Proving the ground-state spin of ions of spin 1 and 3/2 joined by a ligand at 80° as the hopping varies

The cluster has seven orbitals and nine electrons, with model parameters in eV:
- ion A: orbitals d₁ and d₂ at ε = −2.8; U = 4, J = 0.6
- ligand L: orbitals x and y at ε = −6; U = 3, J = 0.6
- ion B: orbitals d₁, d₂ and d₃ at ε = −5.6; U = 4, J = 0.6
Each atom has Σ εᵢnᵢ + U Σ nᵢ↑nᵢ↓, plus Kanamori's (U − 5J/2)nᵢnⱼ − 2J Sᵢ·Sⱼ + J(c†ᵢ↑c†ᵢ↓cⱼ↓cⱼ↑ + h.c.) for each pair of its orbitals. The hopping −t Σσ (c†ᵢσ cⱼσ + h.c.) has t = 0.77 for A(d₁)–L(x); t = −0.77 for B(d₁)–L(x); t = 0.92 for A(d₁)–L(y) and B(d₁)–L(y); t = 0.1 for A(d₁)–B(d₁).

Let H(λ) be this Hamiltonian with every hopping multiplied by λ. E(S) is the finite model's lowest energy with nine electrons and total spin S. Which spin is lowest at each point of 2 ≤ λ ≤ 2.4?

Lower bounds are rounded down, intervals where the spin is proved are rounded inwards, and those that contain a crossing outwards. Percentages come from the printed intervals.

Values on a grid prove nothing in between, but each E is a minimum of functions linear in λ, and so is concave. It therefore lies above the chord through any two lower bounds, between their points, and below the straight line ⟨H(λ)⟩ of any one trial state, whose slope is that state's hopping energy per unit λ. The lower bounds below come from verified Cholesky factorizations (the numbers of multiplets are 224 for S = 3/2 and 21 for S = 5/2; 0.2 s in all), and the lines from the lowest state at each point, rounded upwards.

λ | E(3/2) ≥ | line above E(3/2) | E(5/2) ≥ | line above E(5/2) | other spins ≥
2 | −27.8011 | −24.2173 − 1.7918λ | −27.8139 | −24.2063 − 1.8037λ | −27.7932
2.1 | −27.9821 | −24.1448 − 1.8272λ | −27.9961 | −24.1342 − 1.8389λ | −27.9734
2.15 | −28.0869 | −22.1108 − 2.7795λ | −28.0884 | −24.0991 − 1.8554λ | −28.0648
2.4 | −28.7942 | −21.8924 − 2.8757λ | −28.5618 | −23.9329 − 1.9286λ | −28.5335

The lines above E(5/2) from λ = 2 and 2.1 meet at λ ≈ 2.0483, at a height of −27.9008. The nearest rival chord, under E(3/2), is at −27.8885 there and clears both ends too, so S = 5/2 on that whole interval. Between λ = 2.4 and 2.15, the chord under E(5/2) minus the line −21.8924 − 2.8757λ above E(3/2) goes from 0.23228 to −0.013245, which gives S = 3/2 from 2.4 down to 2.164. The points were chosen one at a time, each near the middle of a long stretch that was still open. Using every interval's chords and the lines from its two ends, they decide this much:

point added | proved | share of the range left open
2 and 2.4 | S = 5/2 on (2, 2.018); S = 3/2 on (2.17, 2.4) | 38%
2.1 | S = 5/2 on (2, 2.115); S = 3/2 on (2.166, 2.4) | 13%
2.15 | S = 5/2 on (2, 2.1513); S = 3/2 on (2.1519, 2.4) | 0.15%

The sextet and the quartet cross somewhere in 2.1513 ≤ λ ≤ 2.1519. At λ = 2.15 their lines' slopes are −1.8554 and −2.7795, so raising λ favours the quartet.